Relaxation rate of a kinetically constrained spin chain

In equilibrium the sites of an infinite chain independently hold 0 or 1, with probabilities 2/3 and 1/3. Site i is redrawn at rate 1 in the surroundings 0·00, 0·10, 0·11, 1·01, 1·10, 1·11 (the dot is site i), and is frozen otherwise. Bound the generator's gap Δ.

All bounds are rounded outwards (lower ones down, upper ones up). The percentage width comes from the printed bounds, as does the percentage after “at least”, which is rounded down.

Minus the generator is H = Σhᵢ, where hᵢ = g(1 − average over site i), and the rate g depends on the context, which is written with a dot for that site. A site with 11 on its right is always mobile, so that string can spread to free any site, and only constants are invariant.

On 2 free sites (in parentheses) between fixed ones, the nonzero blocks of H are
0(00,01,10,11)00: [[2,−1,−1,0], [−2,3,0,−1], [−2,0,2,0], [0,−2,0,2]]/3, characteristic polynomial x(x − 1)(3x² − 6x + 2), eigenvalues 0, (3 − √3)/3, 1, (3 + √3)/3
0(00,01,10,11)01 (and 2 more with this spectrum): [[1,0,−1,0], [0,1,0,−1], [−2,0,3,−1], [0,−2,−2,4]]/3, characteristic polynomial x(x − 1)(3x² − 6x + 1), eigenvalues 0, (3 − √6)/3, 1, (3 + √6)/3
1(00,01,11)00: [[1,−1,0], [−2,3,−1], [0,−2,2]]/3, characteristic polynomial x(9x² − 18x + 7), eigenvalues 0, (3 − √2)/3, (3 + √2)/3
1(00,01,10,11)10 (and 1 more with this spectrum): [[2,−1,−1,0], [−2,3,0,−1], [−2,0,3,−1], [0,−2,−2,4]]/3, eigenvalues 0, 1 (×2), 2
1(01,10,11)01: [[1,0,−1], [0,1,−1], [−2,−2,4]]/3, eigenvalues 0, 1/3, 5/3

On 3 free sites, the slowest blocks of H are
0(000,001,010,011,100,101,110,111)01: [[2,0,−1,0,−1,0,0,0], [0,1,0,−1,0,0,0,0], [−2,0,4,−1,0,0,−1,0], [0,−2,−2,5,0,0,0,−1], [−2,0,0,0,2,0,0,0], [0,0,0,0,0,1,0,−1], [0,0,−2,0,0,0,3,−1], [0,0,0,−2,0,−2,−2,6]]/3, characteristic polynomial x(729x⁷ − 5832x⁶ + 18144x⁵ − 27972x⁴ + 22491x³ − 9108x² + 1664x − 108), eigenvalues 0, 0.152, 0.219, 0.572, 1.06, …
1(000,001,010,011,100,101,110,111)00: [[2,−1,−1,0,0,0,0,0], [−2,4,0,−1,0,−1,0,0], [−2,0,3,0,0,0,−1,0], [0,−2,0,3,0,0,0,−1], [0,0,0,0,1,−1,0,0], [0,−2,0,0,−2,5,0,−1], [0,0,−2,0,0,0,2,0], [0,0,0,−2,0,−2,0,4]]/3, characteristic polynomial x(3x − 4)(243x⁶ − 1620x⁵ + 4050x⁴ − 4752x³ + 2673x² − 664x + 54), eigenvalues 0, 0.153, 0.399, 0.651, 4/3, …

A short certificate, checked exactly, is M = 0.24{h₁,h₂} + 0.37{h₂,h₃} + 0.23{h₃,h₄} + 0.16{h₄,h₅} + 0.25{h₁,h₃} + 0.33{h₂,h₄} + 0.42{h₃,h₅} + 0.45{h₁,h₄} + 0.55{h₂,h₅} + {h₁,h₅} + ΣᵢΣ_P aᵢ(P) Pᵢ ≥ 0, where h = ΣP, with one projector P for each context:
context | a₁, a₂, a₃, a₄, a₅ | 1 − Σa
0·00 | 0.06, 0.19, 0.31, 0.15, 0.07 | 0.22
0·10 | 0.03, 0.2, 0.3, 0.2, 0.05 | 0.22
0·11 | 0.1, 0.05, 0.3, 0.3, 0.03 | 0.22
1·01 | 0.26, 0.26, 0.07, 0.05, 0.14 | 0.22
1·10 | 0.2, 0.27, 0.05, 0.2, 0.06 | 0.22
1·11 | −0.1, 0.25, 0.4, 0.1, 0.13 | 0.22
The anticommutators have total weight 1 at each distance up to 4, as in H², and farther terms commute and have products ≥ 0. So the translates of M add up to at most H² − 0.22H, and Δ ≥ 0.22.

Upper bounds. A test function Σₓe^(ikx)uₓ gives Δ ≤ f/S, its Dirichlet form over its variance, per site. Below, [w] is 1 where the string w occurs and 0 elsewhere. For u = [10] at k = π, f sums probability × rate × |change|² over one direction of each move that contributes: 0(1→0)00 8/81 × 2/3 × 1; 1(1→0)01 2/81 × 2/3 × 4; 1(1→0)1 1/27 × 2/3 × 1. S is the Fourier sum of the covariances at all distances, and both come from unrounded values. The best few distinct bounds from each length of string, with k the best multiple of π/2 or π/3 for each u:
u | mean | covariance at distance 0, 1, … | k | S | f | Δ ≤
[0] | 2/3 | 2/9 | 0 | 2/9 | 38/243 | 19/27
[00] | 4/9 | 20/81, 8/81 | 0 | 4/9 | 80/243 | 20/27
[10] | 2/9 | 14/81, −4/81 | π | 22/81 | 38/243 | 19/33
[100] | 4/27 | 92/729, −16/729, −16/729 | π | 92/729 | 56/729 | 14/23
[101] | 2/27 | 50/729, −4/729, 8/729 | π | 74/729 | 58/729 | 29/37
[1000] | 8/81 | 584/6561, −64/6561, −64/6561, −64/6561 | π | 712/6561 | 536/6561 | 67/89
[10101] | 4/243 | 956/59049, −16/59049, 200/59049, −16/59049, … | π | 1484/59049 | 56/2187 | 54/53
[010101] | 8/729 | 0.0109, −64/531441, 0.00232, −64/531441, … | π | 0.01706 | 0.02052 | 1.21
Optimizing u on 2, 3, 7, 9 sites (2, 4, 64, 256 parameters, 0.6 s) gives Δ ≤ 0.574, 0.541, 0.3939, 0.3938 at k = π.

Lower bounds. Let εₘ be the least nonzero level of m consecutive terms with the worst fixed boundary. Terms more than 2 apart commute, so their products are ≥ 0, and ‖h‖ ≤ 1. Squaring the block and adding its translates, as Knabe did, then gives Δ ≥ (mεₘ − 2²)/(m − 2), which no length below makes positive. More flexibly, a semidefinite program makes Σᵢⱼhᵢhⱼ/(m − |i − j|) − γΣhᵢ/m + Y⊗1 − 1⊗Y ≥ 0 on the block, where Y acts on the excited states of m − 1 terms, within each class of strings that they connect. Over all translates Y cancels and only distant products are missing, so H² ≥ γH and Δ ≥ γ.
m | largest matrix | εₘ ≥ | that boundary | unknowns in Y | γ | seconds
3 | 8 | 0.1524 | 0…01 | 42 | fails (≈ −0.29) | 0.03
4 | 16 | 0.1238 | 1…10 | 217 | 0.267 | 0.09
5 | 32 | 0.1429 | 1…01 | 960 | 0.381 | 0.6
6 | 64 | 0.1439 | 1…01 | 3968 | 0.3915 | 16
7 | 128 | 0.1440 | 1…01 | – | not run | 0.1
8 | 256 | 0.1440 | 1…01 | – | not run | 0.4

What mattered at m = 5. Each version of that inequality is limited by a worst block state (uncertified), whose products at distance 0, 1, … add up to about the best γ, in units of its energy. With Y = 0 it has 29, 18, 33, 19, 1% of its energy on successive terms, whereas Y forces equal shares.
version | % of its energy in the leading contexts | products by distance | γ
Y = 0 | 1·01: 38, 0·00: 27, 0·10: 20, 0·11: 6, the rest: 9 | 1.000, −0.208, −1.076, 0.052, 0.001 | none
no products beyond distance 2 | 0·00: 51, 0·10: 17, 1·01: 14, 0·11: 11, the rest: 7 | 1.0000, −0.5147, −0.4291 | 0.0562
full | 0·00: 51, 1·01: 23, 0·10: 13, 0·11: 5, the rest: 8 | 1.000, −0.510, −0.319, 0.180, 0.030 | 0.381

So 0.3915 ≤ Δ ≤ 0.3938, a width of 0.58% of the upper bound. The level ε₈ ≤ 0.1441, with ≈0, ≈0, ≈0, <1, 5, 15, 46, 34% of its energy on successive terms, lies at least 63% below Δ: the ends put it inside the bulk gap.